Electrons at fillings 2/9, 2/5 and 3/5 of the n = 1 Landau level, between two metal gates

Spin-polarized electrons on the infinite plane are confined to the n = 1 Landau level, with ν particles per flux quantum. Lengths are in magnetic lengths ℓ, and energies in e²/ℓ. Metal planes lie at distance 4 on both sides. The pair potential is v(r) = Σⱼ (−1)ʲ/√(r² + 64j²), summed over all integers j, with transform v̂(k) = 2π tanh(4k)/k. The level's form factor is F = 1 − (1/2)x, with x = k². We bound ε, the least interaction energy per particle less the uniform mean field, in this projected model.

Bounds are rounded outwards: lower ones and their terms down, and upper ones (the trial states' energies) up. Gaps and percentages come from the printed numbers.

The guiding centres Rⱼ have a structure factor s = ⟨|Σⱼ exp(ik·Rⱼ)|²⟩/N ≥ 0, averaged over angles and without the mean density's peak. Write x = k² and [f] = ∫s f exp(−x/2) dx. A particle has on average aₘ = 2ν − 2(−1)ᵐ + [Lₘ] ≥ 0 partners of relative angular momentum m, with Laguerre's Lₘ(x). The statistics make aₘ = 0 for even m. Pairs of holes can't be negative in number either, so aₘ ≥ 8 − 4/ν for odd m. With U = (1 − (1/2)x)² v̂/(4π), ε = ε₀ + [U]/2, where ε₀ = −½∫U exp(−x/2) dx = −0.38809, rounded down. Since s ≥ 0, any W ≤ U has [W] ≤ [U]. A certificate is a W whose moment the constraints bound from below. Interval arithmetic proves each inequality for all x > 0.

Those are the pair constraints. For three-fermion operators O, ⟨O†O + OO†⟩ ≥ 0 gives matrix conditions on the same unknowns. T2 is for a pair with odd m and a hole with angular momentum j about it, up to some m + j. Its diagonal is aₘ/4 + [ψ] ≥ 1, where ψ = 2(i!/(i + l)!) xˡ Lᵢ⁽ˡ⁾(x)² exp(−x/2), i = min(m, j) and l = |m − j|. T1 is for three particles, up to some total angular momentum, and starts with 3a₁ + a₃ ≥ 16 − 16/(3ν).

ν = 2/9.
W = 0.142L₀ + 0.027L₁ + 0.11L₂ + 0.019L₃ = 0.298 − 0.304x + 0.167x²/2 − 0.019x³/6 ≤ U

x | 0.5 | 1 | 1.9 | 4 | 7.7 | 10 | 15
U | 0.3950 | 0.1249 | 0.0009 | 0.2500 | 1.464 | 2.530 | 5.454
W | 0.1665 | 0.0743 | 0.0001 | 0.2153 | 1.462 | 2.441 | 3.838

So [W] = 0.412 − 0.596ν + 0.027a₁ + 0.019a₃, and ε ≥ −0.38809 + 0.13977 = −0.24832.

ν = 2/5. Use T2 for m = 1 and j = 2, with ψ = x(2 − x)² exp(−x/2). The optimum with pair constraints alone violates it, with a₁/4 + [ψ] = 0.705.
W = 0.1L₀ + 0.011L₁ + 0.087L₂ + 0.007L₃ + 0.032ψ = 0.205 − 0.206x + 0.108x²/2 − 0.007x³/6 + 0.032ψ ≤ U

x | 0.5 | 1 | 1.9 | 4 | 6.4 | 12.4
U | 0.3950 | 0.1249 | 0.0009 | 0.2500 | 0.9566 | 3.839
W | 0.1434 | 0.0712 | 0.0008 | 0.2396 | 0.9542 | 3.816

So [W] ≥ 0.20866 + 0.006a₃ + 0.032(a₁/4 + [ψ] − 1) + 0.001(3a₁ + a₃ − 8/3), and ε ≥ −0.38809 + 0.10433 = −0.28376.

ν = 3/5. Use T2 for m = 1 and j = 2, with ψ = x(2 − x)² exp(−x/2). The optimum with pair constraints alone violates it, with a₁/4 + [ψ] = 0.804.
W = 0.1L₀ + 0.011L₁ + 0.087L₂ + 0.007L₃ + 0.032ψ = 0.205 − 0.206x + 0.108x²/2 − 0.007x³/6 + 0.032ψ ≤ U

x | 0.5 | 1 | 1.9 | 4 | 6.4 | 12.4
U | 0.3950 | 0.1249 | 0.0009 | 0.2500 | 0.9566 | 3.839
W | 0.1434 | 0.0712 | 0.0008 | 0.2396 | 0.9542 | 3.816

So [W] ≥ 0.13911 + 0.006(a₃ − 4/3) + 0.032(a₁/4 + [ψ] − 1) + 0.001(3a₁ + a₃ − 64/9), and ε ≥ −0.38809 + 0.06955 = −0.31854.

Upper bounds come from Hartree–Fock states. Uniform occupation gives νε₀, and each density wave adds its direct energy less its exchange. Laughlin's 1/p state has aₘ = 0 for m < p, so its energy is at most the largest that the constraints then allow.

State | ν = 2/9 | ν = 2/5 | ν = 3/5
uniform occupation | −0.0862 | −0.1552 | −0.2328
stripes | −0.1881 (period 5.2) | −0.2448 (period 5) | −0.2926 (period 5)
triangular Wigner crystal | −0.2151 | −0.2457 | −0.2931 (of holes)
triangular crystal of 2-particle bubbles | −0.1739 | −0.2516 | −0.2971 (of holes)
Laughlin fluid | 0.0943 (1/3 with quasiholes) | – | –
triangular crystal of 3-particle bubbles | – | −0.2340 | −0.2853 (of holes)
domains of Laughlin's 1/3 and 2/3 | – | −0.0824 | −0.1843

Optimized lower bounds follow, first from the pair constraints up to a given m, and last with one group of them left out.

Constraints | ν = 2/9 | ν = 2/5 | ν = 3/5 | Time
s ≥ 0 alone | −0.3881 | −0.3881 | −0.3881 | –
m ≤ 1 | −0.3881 | −0.3881 | −0.3881 | 0.03 s
m ≤ 3 | −0.2477 | −0.2881 | −0.3215 | 0.04 s
m ≤ 5 | −0.2385 | −0.2879 | −0.3213 | 0.06 s
m ≤ 7 | −0.2379 | −0.2876 | −0.3211 | 0.05 s
m ≤ 11 | −0.2376 | −0.2873 | −0.3209 | 0.07 s
m ≤ 15 | −0.2374 | −0.2872 | −0.3209 | 0.1 s
m ≤ 19 | −0.2372 | −0.2872 | −0.3209 | 0.1 s
pairs and T1 to 15 | −0.2372 | −0.2843 | −0.3189 | 0.2 s
pairs and T2 to 4 | −0.2372 | −0.2831 | −0.3181 | 0.1 s
pairs and T2 to 10 | −0.2362 | −0.2763 | −0.3136 | 0.5 s
pairs and T1 to 15 and T2 to 16 | −0.2332 | −0.2734 | −0.3116 | 1.0 s
m ≤ 19 without the statistics' zeros | −0.2375 | −0.2876 | −0.3211 | –
m ≤ 19 without aₘ ≥ 0 | −0.2642 | −0.2925 | −0.3209 | –
m ≤ 19 without hole pairs | – | – | −0.3242 | –

With gaps relative to the best trial state's gain over uniform occupation:
At ν = 2/9, −0.2332 ≤ ε ≤ −0.2151 (14%); T1 and T2 close 18% of the gap that pairs leave.
At ν = 2/5, −0.2734 ≤ ε ≤ −0.2516 (23%); T1 and T2 close 39% of the gap that pairs leave.
At ν = 3/5, −0.3116 ≤ ε ≤ −0.2971 (23%); T1 and T2 close 39% of the gap that pairs leave.

The first amplitudes at the relaxations' optima are uncertified, and 0 means under 0.0005.

m | 1 | 3 | 5 | 7
pseudopotential Vₘ | 0.259 | 0.168 | 0.0930 | 0.0614
ν = 2/9: aₘ with pair constraints | 0 | 0 | 0 | 3.39
with T1 and T2 | 0 | 0 | 1.14 | 0.93
in the best trial state | 0.03 | 0.31 | 1.03 | 1.64
ν = 2/5: aₘ with pair constraints | 0.64 | 0 | 5.15 | 1.72
with T1 and T2 | 1.02 | 0.25 | 2.98 | 1.78
in the best trial state | 1.14 | 0.86 | 1.68 | 2.07
ν = 3/5: aₘ with pair constraints | 1.76 | 1.33 | 4.77 | 2.48
with T1 and T2 | 2.01 | 1.50 | 3.32 | 2.52
in the best trial state | 2.09 | 1.91 | 2.45 | 2.71